Bottom of the lowest band, from local energies, in a body-centred tetragonal lattice with space group I4₁

A particle in the infinite continuum has H = −∇² + V, where

V = C₁ + 0.6 C₂
C₁ = cos x cos z − cos y sin z
C₂ = cos(2x + y) cos z + cos(x − 2y) sin z

The coordinates are the phases bᵢ·r of the conventional cell's reciprocal basis, so ∇² = ∂x² + ∂y² + 0.75∂z², with energies in units of ħ²b₁²/2m. Reciprocal vectors G = (h, j, l) have integer entries with h + j + l even, and |G|² = h² + j² + 0.75l². Bound the least energy E₀, which is measured from V's mean.

Bounds and percentage ranges are rounded outwards (lower limits down, upper ones up). Percentages come from the printed numbers.

Term by term V ≥ −(1×2 + 0.6×2) = −3.2, and subdividing the cell proves V ≥ v = −1.81. To improve on E₀ ≥ −1.81, write H = (∇ + ∇S)†·(∇ + ∇S) + ε, with S real and periodic. Here ε = V + ∇²S − |∇S|² is the local energy of exp(−S). The first term is nonnegative and annihilates exp(−S), so min ε ≤ E₀ ≤ max ε (Barta).

Build S from C₁ and C₂. Each symmetrized wave C below has −∇²C = tC, so its coefficient in ∇Cᵢ·∇Cⱼ is that in CᵢCⱼ times (tᵢ + tⱼ − t)/2.

wave | t | size at most
C₁ | 1.75 | 2
C₂ | 5.75 | 2
C₃ = sin x sin y | 2 | 1
C₄ = cos 2x + cos 2y | 4 | 2
C₅ = cos x cos y cos 2z | 5 | 1
C₆ = cos x cos y sin 2z | 5 | 1
C₇ = cos 2x cos 2z − cos 2y cos 2z | 7 | 2
C₈ = cos 2x sin 2z − cos 2y sin 2z | 7 | 2
C₉ = cos(3x + y) − cos(x − 3y) | 10 | 2
C₁₀ = sin 2x sin 2y sin 2z | 11 | 1
C₁₁ = cos(3x + y) cos 2z + cos(x − 3y) cos 2z | 13 | 2
C₁₂ = cos(3x − y) sin 2z + cos(x + 3y) sin 2z | 13 | 2
C₁₃ = cos(4x + 2y) + cos(2x − 4y) | 20 | 2
C₁₄ = cos(4x + 2y) cos 2z − cos(2x − 4y) cos 2z | 23 | 2

C₁² = 1/2 + (1/4) C₄ − C₆ + (1/4) C₇, so |∇C₁|² = 7/8 − (1/16) C₄ + (3/4) C₆ − (7/16) C₇
C₁C₂ = −(1/2) C₃ + (1/2) C₅ − (1/4) C₈ + (1/4) C₉ + (1/2) C₁₀ + (1/4) C₁₁, so ∇C₁·∇C₂ = −(11/8) C₃ + (5/8) C₅ − (1/16) C₈ − (5/16) C₉ − (7/8) C₁₀ − (11/16) C₁₁
C₂² = 1/2 + (1/2) C₁₂ + (1/4) C₁₃ + (1/4) C₁₄, so |∇C₂|² = 23/8 − (3/8) C₁₂ − (17/16) C₁₃ − (23/16) C₁₄

For S = s₁C₁ + s₂C₂, ε has mean −0.875 s₁² − 2.875 s₂², and its terms include C₁ times 1 − 1.75 s₁ and C₂ times 0.6 − 5.75 s₂.

The coefficients 4/7 and 12/115 would make ∇²S cancel V. Tuned for a term-by-term estimate, S = 0.47 C₁ + 0.1 C₂ gives
ε = −0.2220375 + 0.1775 C₁ + 0.025 C₂ + 0.12925 C₃ + 0.01380625 C₄ − 0.05875 C₅ − 0.165675 C₆ + 0.09664375 C₇ + 0.005875 C₈ + 0.029375 C₉ + 0.08225 C₁₀ + 0.064625 C₁₁ + 0.00375 C₁₂ + 0.010625 C₁₃ + 0.014375 C₁₄.
The waves add up to at most 1.3191 in size, so E₀ ≥ −1.542.

Tuned for the true minimum, S = 0.41 C₁ + 0.085 C₂ gives
ε = −0.167859375 + 0.2825 C₁ + 0.11125 C₂ + 0.0958375 C₃ + 0.01050625 C₄ − 0.0435625 C₅ − 0.126075 C₆ + 0.07354375 C₇ + 0.00435625 C₈ + 0.02178125 C₉ + 0.0609875 C₁₀ + 0.04791875 C₁₁ + 0.002709375 C₁₂ + 0.0076765625 C₁₃ + 0.0103859375 C₁₄.
Subdivision proves −0.563 ≤ ε ≤ 0.45 everywhere.

Since min ε is concave in S, it can be maximized numerically, and then proved by subdivision. The listed waves join S in order of their terms' sizes in the last ε above. The shortfall is measured from the upper end of −0.2937 ≤ E₀ ≤ −0.2936, which Ritz's method and a Schur complement give in 447 fully symmetric functions (the ground state is positive, so it has that symmetry).

waves in S | rounded coefficients of C₁, C₂ | E₀ ≥ | relative shortfall | time
C₁ and C₂ | 0.40, 0.085 | −0.563 | 92% | 60 ms
+ C₆, C₇ | 0.47, 0.093 | −0.495 | 69% | 0.2 s
+ C₃, C₁₀, C₁₁ | 0.52, 0.093 | −0.398 | 36% | 0.7 s
+ C₄, C₅, C₈, C₉, C₁₂, C₁₃, C₁₄ | 0.51, 0.099 | −0.339 | 15% | 0.6 s
+ 14 more from the previous row's ε | 0.53, 0.097 | −0.314 | 6.9% | 0.7 s

The dual of the first row minimizes the energy over densities subject only to the uncertainty relation ⟨−∇²⟩ ≥ (49/64) ⟨C₁⟩²/⟨7/8 − (1/16) C₄ + (3/4) C₆ − (7/16) C₇⟩ and those for other mixtures of C₁ and C₂. These means are uncertified:

mean of | relaxed density | ground state
C₁ | −0.67 | −0.48
C₂ | −0.37 | −0.11
−∇² | 0.32 | 0.25

Second-order perturbation theory gives −1²×(1/2)/1.75 − 0.6²×(1/2)/5.75 ≈ −0.3170, which is provably too low, by 7.9% to 8.0% of |E₀|.